Moment hierarchy for the spin-1/2 XXZ model in a field on the bond-decorated face-centred cubic lattice, Δ = −0.25, h = 0.5

Spins 1/2 with Pauli matrices X, Y, Z sit on the infinite face-centred cubic lattice with an extra site on every bond. Its 3D cell has seven sites (A, B1 to B6), and B1(0,−1,−1) is B1 shifted by (0,−1,−1) cells. Each cell's twelve bonds are equivalent, with J = 1: A–B1, A–B1(0,−1,−1), A–B2, A–B2(0,−1,0), A–B3, A–B3(−1,0,−1), A–B4, A–B4(−1,1,0), A–B5, A–B5(0,0,1), A–B6, A–B6(1,0,0).
H = Σ J (XᵢXⱼ + YᵢYⱼ + Δ ZᵢZⱼ) − h Σ Zᵢ counts each bond once, with Δ = −0.25 and h = 0.5. Bound the ground-state energy per site, e.

Bounds and proved ranges are rounded outwards (lower ends down, upper ends up). Gaps and percentages come from the printed numbers.

Let t be the mean of ⟨XX + YY⟩ over the bonds, z that of ⟨ZZ⟩ over the bonds and m(A), m(B) those of ⟨Z⟩ over each letter's sites. Then e = (12/7)t − (3/7)z − (1/14)m(A) − (3/7)m(B). Averaged over spin rotations about z, a bond has ⟨XX⟩ = ⟨YY⟩ = t/2. Squares give a first bound. Products are symmetrized, so that anticommuting strings cancel, and a string outside H is bounded by ±1.
Call A site 0 and B1, B2, B3, B4, B5, B6, B2(0,−1,0), B5(0,0,1), B6(1,0,0), B1(0,−1,−1), B3(−1,0,−1), B4(−1,1,0) sites 1 to 12, with T₁ = X₀X₁+X₀X₂+X₀X₃+X₀X₄+X₀X₅+X₀X₆+X₀X₇+X₀X₈+X₀X₉+X₀X₁₀+X₀X₁₁+X₀X₁₂+Y₀Y₁+Y₀Y₂+Y₀Y₃+Y₀Y₄+Y₀Y₅+Y₀Y₆+Y₀Y₇+Y₀Y₈+Y₀Y₉+Y₀Y₁₀+Y₀Y₁₁+Y₀Y₁₂, T₂ = Z₀Z₁+Z₀Z₂+Z₀Z₃+Z₀Z₄+Z₀Z₅+Z₀Z₆+Z₀Z₇+Z₀Z₈+Z₀Z₉+Z₀Z₁₀+Z₀Z₁₁+Z₀Z₁₂ and T₃ = Z₀. For V = −6.7 − 0.4 T₁ − 0.1 T₂ + T₃,
  0 ≤ V² = 44.89 + 5.36 T₁ + 1.34 T₂ − 13.4 T₃ + 0.16 T₁² + 0.08 T₁T₂ − 0.8 T₁T₃ + 0.01 T₂² − 0.2 T₂T₃ + T₃².
On average T₁ = 12t, T₂ = 12z, T₃ = m(A), T₁² ≤ 288 − 24z, T₁T₂ = −12t, T₁T₃ = 0, T₂² ≤ 144, T₂T₃ = 12m(B) and T₃² = 1, so 63.36 t + 12.24 z − 13.4 m(A) − 2.4 m(B) ≥ −93.41.
Call B1 site 0 and A, A(0,1,1) sites 1 to 2, with T₁ = X₀X₁+X₀X₂+Y₀Y₁+Y₀Y₂, T₂ = Z₀Z₁+Z₀Z₂ and T₃ = Z₀. For V = 2.9 + T₁ − 0.3 T₂ − 0.9 T₃,
  0 ≤ V² = 8.41 + 5.8 T₁ − 1.74 T₂ − 5.22 T₃ + T₁² − 0.6 T₁T₂ − 1.8 T₁T₃ + 0.09 T₂² + 0.54 T₂T₃ + 0.81 T₃².
On average T₁ = 2t, T₂ = 2z, T₃ = m(B), T₁² ≤ 8 − 4z, T₁T₂ = −2t, T₁T₃ = 0, T₂² ≤ 4, T₂T₃ = 2m(A) and T₃² = 1, so 12.8 t − 7.48 z + 1.08 m(A) − 5.22 m(B) ≥ −17.58.
Multiplying by 0.01164 and 0.07633 and adding gives e ≥ −2.42918 + R, with the remainder R = −0.00025 t − 0.0001 z + 0.00212 m(A) − 0.0022 m(B) (rounded away from zero). Since t ≤ 2, z ≤ 1, m(A) ≥ −1 and m(B) ≤ 1, R ≥ −0.00492. So e ≥ −2.4341.

Any state bounds e from above. These repeat a unit along the given cell vectors, perhaps with commuting or disjoint gates on top, so that interval arithmetic can evaluate them on the infinite lattice.
optimized unit | repeated by | e ≤
seven unentangled spins | (1,0,0) (0,1,0) (0,0,1) | −1.7769
seven spins with 12 commuting gates exp(−iθSᶻSᶻ), one a bond, in local axes | (1,0,0) (0,1,0) (0,0,1) | −1.8168
one 16-site and one 12-site cluster | (1,1,1) (1,−1,1) (1,−1,−1) | −1.8003
one 16-site and one 12-site cluster joined by four 4-site gates | (1,1,1) (1,−1,1) (1,−1,−1) | −1.8113

The matrix ⟨P†Q⟩ over any list of operators is positive semidefinite in every state. A ground state averaged over symmetries keeps its energy, so entries can be equated under translations and 48 point operations, and many vanish or coincide by spin symmetries and time reversal. Optimizing over the remaining entries, or moments, is a semidefinite program, whose dual certificate is verified in interval arithmetic. Lists are centred on A and B1, with 1 included, and reach is the sum of an operator's sites' distances from the centre, in bonds. For example, with A, B1, B2, B3 as sites 0 to 3, the matrix's real part includes
P \ Q | X₀ | X₁ | X₂ | iZ₀Y₂ | iZ₀Y₃
X₀ | 1 | (1/2)t | (1/2)t | (1/2)t | (1/2)t
X₁ | (1/2)t | 1 | ⟨X₁X₂⟩ | 0 | 0
X₂ | (1/2)t | ⟨X₁X₂⟩ | 1 | −z | 0
iZ₀Y₂ | (1/2)t | 0 | −z | 1 | ⟨Y₂Y₃⟩
iZ₀Y₃ | (1/2)t | 0 | 0 | ⟨Y₂Y₃⟩ | 1

rung | operators added (how many at each centre) | moments | e ≥ | relative gap to −1.8168 | uncertified t, z, m(A), m(B) | seconds
1 | X, Y, Z to reach 1 (39+9); H's own bond strings to reach 1 (36+6) | 24 | −1.8852 | 3.8% | −1.04, −0.06, 0.09, 0.28 | <0.1
2 | X, Y, Z to reach 2 (75+75); H's own bond strings to reach 3 (72+72) | 281 | −1.8851 | 3.8% | −1.04, −0.06, 0.09, 0.28 | 0.2
3 | other Pauli strings on bonds to reach 3 (144+144) | 524 | −1.8604 | 2.4% | −1.03, −0.07, 0.08, 0.28 | 0.8
4 | X, Y, Z to reach 4 (525+591) | 1254 | −1.8549 | 2.1% | −1.03, −0.07, 0.08, 0.28 | 13

Starting from rung 3's −1.8604, each group of operators is either dropped or extended by one shell:
operators | e ≥ if dropped | next reach (how many) | moments | e ≥ if extended
X, Y, Z | −1.9288 | 3 (399+129) | 748 | −1.8553
H's own bond strings | −1.8673 | not run | – | –
other Pauli strings on bonds | −1.8851 | not run | – | –
Dropping X, Y, Z costs most, 0.0684 or 157% of that rung's gap.

Rung 4 raises the −2.4341 worked out above to −1.8549, with a separate certificate that isn't printed. So −1.8549 ≤ e ≤ −1.8168, which is 0.0399 to 0.0780 below the unentangled state's −1.7769. Minimizing and maximizing a mean under rung 3 and e ≤ −1.8168 bounds it too.
symmetry-averaged mean | rung 4, uncertified | best trial state | proved range
t | −1.027 | −0.998 | −1.072 to −0.924
z | −0.072 | −0.036 | −0.169 to 0.053
m(A) | 0.080 | 0.094 | not run
m(B) | 0.278 | 0.268 | 0.048 to 0.499
XX on A–A(1,0,0) (2 steps) | 0.441 | not run | 0.312 to 0.547
XX on A–B1(0,−1,0) (3 steps) | −0.455 | not run | −0.562 to −0.325
XX on A–B1(1,0,0) (3 steps) | −0.453 | not run | −0.596 to −0.222
XX on A–A(1,1,1) (4 steps) | 0.436 | not run | not run
XX on A–A(1,1,0) (4 steps) | 0.436 | not run | not run

At other values of h, rung 3 and a state with commuting gates, its repeating unit and angles chosen afresh for each row, give these bounds, beside the rung's uncertified means:
h | e ≥ | e ≤ | relative gap | t | z | m(A) | m(B) | XX on A–A(1,0,0)
0.1 | −1.7987 | −1.7577 | 2.3% | −1.07 | −0.09 | 0.02 | 0.06 | 0.45
0.3 | −1.8195 | −1.7776 | 2.4% | −1.05 | −0.08 | 0.05 | 0.17 | 0.46
0.7 | −1.9202 | −1.8742 | 2.5% | −0.99 | −0.04 | 0.12 | 0.38 | 0.46
0.9 | −1.9969 | −1.9487 | 2.5% | −0.95 | −0.02 | 0.15 | 0.47 | 0.46
1.3 | −2.1932 | −2.1423 | 2.4% | −0.84 | 0.06 | 0.23 | 0.61 | 0.46